Consistent marginals for the spin-½ XXZ chain with a field along x

Each site n ∈ ℤ has a spin Sₙ of length ½ (ħ = 1), and

H = Σₙ [−(SˣₙSˣₙ₊₁ + SʸₙSʸₙ₊₁) − 0.5 (SᶻₙSᶻₙ₊₁ + Sˣₙ)].

Bound the ground-state energy per site, e, by requiring a cluster's density matrix to look translation invariant.

Gaps and percentages come from the printed, rounded numbers.

On S₁S₂S₃, sharing each term equally among its copies gives

K = −(1/2) (Sˣ₁Sˣ₂ + Sʸ₁Sʸ₂ + Sˣ₂Sˣ₃ + Sʸ₂Sʸ₃) − (1/4) (Sᶻ₁Sᶻ₂ + Sᶻ₂Sᶻ₃) − (1/6) (Sˣ₁ + Sˣ₂ + Sˣ₃),

whose translates add up to H. The lowest of the 8 levels of K is −0.515152. The lowest is a root of 2304λ³ + 192λ² − 596λ − 43. So e ≥ −0.51516 (bounds are verified and rounded outwards). Averaged over translations, the true state has the same reduced density matrix (marginal) on S₁S₂ and S₂S₃, and minimizing ⟨K⟩ under that condition raises the bound to −0.51215. To see what matters, each row below requires one more operator to have the same mean on all its copies in the cluster. Each was picked for its gain and simplicity, from up to 13 tried at that step.

operator | copies' means in the previous optimal density matrix | e ≥ | part of the full gain so far
Sˣₙ | 0.483, 0.472, 0.483 | −0.51215 | 100%

The multipliers of these conditions add terms that cancel between translates. Rounded, they give the certificate

K′ = −0.5 (Sˣ₁Sˣ₂ + Sʸ₁Sʸ₂) − 0.5 (Sˣ₂Sˣ₃ + Sʸ₂Sʸ₃) − 0.25 Sᶻ₁Sᶻ₂ − 0.25 Sᶻ₂Sᶻ₃ + 0.1 Sˣ₁ − 0.7 Sˣ₂ + 0.1 Sˣ₃.

The lowest of the 8 levels of K′ is −0.512263. So e ≥ −0.51227. The last row's −0.51215 uses the multipliers before rounding, in a separate certificate.

On S₁…S₄, equal shares give −0.51259, and equal marginals on S₁S₂S₃ and S₂S₃S₄ give −0.50955.

operator | copies' means in the previous optimal density matrix | e ≥ | part of the full gain so far
Sˣₙ | 0.487, 0.480, 0.480, 0.487 | −0.51124 | 44%
SˣₙSˣₙ₊₁ + SʸₙSʸₙ₊₁ | 0.302, 0.266, 0.302 | −0.50955 | 100%

Rounded, the multipliers of these conditions give

K″ = −0.28 (Sˣ₁Sˣ₂ + Sʸ₁Sʸ₂) − 0.44 (Sˣ₂Sˣ₃ + Sʸ₂Sʸ₃) − 0.28 (Sˣ₃Sˣ₄ + Sʸ₃Sʸ₄) − 0.16 Sᶻ₁Sᶻ₂ − 0.18 Sᶻ₂Sᶻ₃ − 0.16 Sᶻ₃Sᶻ₄ + 0.08 Sˣ₁ − 0.33 Sˣ₂ − 0.33 Sˣ₃ + 0.08 Sˣ₄.

The lowest of the 16 levels of K″ is −0.50955. So e ≥ −0.50955.

Matrix-product states of bond dimension χ give e ≤ −0.508577 (χ = 2) and −0.508585 (χ = 4 to 32). The best product state found has −0.500000, so the correlation energy is about 0.008585. The table's three lower bounds impose no condition, equal means for the terms of H, and equal marginals. The gap from the third to −0.508585 is given relative to the correlation energy.

cluster | states | no condition | terms of H | marginals | gap | time
S₁S₂ | 4 | −0.530 | −0.530 | −0.530 | 249% | 0.02 s
S₁S₂S₃ | 8 | −0.51516 | −0.51215 | −0.51215 | 42% | 0.02 s
S₁…S₄ | 16 | −0.51259 | −0.50955 | −0.50955 | 11% | 0.02 s
S₁…S₅ | 32 | −0.5115 | −0.50887 | −0.50887 | 3.3% | 0.03 s
S₁…S₆ | 64 | −0.5109 | −0.508674 | −0.508674 | 1.0% | 0.1 s
S₁…S₇ | 128 | −0.5105 | −0.508616 | −0.508614 | 0.34% | 2 s

Hence −0.508614 ≤ e ≤ −0.508585. The lower bound comes from the marginals on S₁…S₇, by a separate certificate that is not printed.

uncertified mean | optimum on 3 spins | on 7 | trial state
SˣₙSˣₙ₊₁ + SʸₙSʸₙ₊₁ | 0.293 | 0.280 | 0.280
SᶻₙSᶻₙ₊₁ | −0.043 | −0.033 | −0.033
Sˣₙ | 0.482 | 0.490 | 0.490

The optimum has entropy under 0.01 bits on S₁S₂S₃ but 0.13 on S₁S₂, a drop that no translation-invariant state can have. On S₁…S₇ the drop is 0.082 bits.

With coefficient g on O = Sˣₙ, equal marginals within S₁…S₆ and freshly optimized trial states with χ ≤ 16 give:

g | e ≥ | e ≤ | product state | gap | ⟨O⟩ at the optimum | in the trial state
−0.25 | −0.38763 | −0.38725 | −0.37500 | 3.1% | 0.476 | 0.478
−0.5 | −0.508674 | −0.508585 | −0.500000 | 1.0% | 0.489 | 0.490
−0.75 | −0.631684 | −0.631653 | −0.625000 | 0.47% | 0.494 | 0.494
−1 | −0.755460 | −0.755446 | −0.750000 | 0.26% | 0.496 | 0.496
−1.5 | −1.004014 | −1.004010 | −1.000000 | 0.10% | 0.498 | 0.498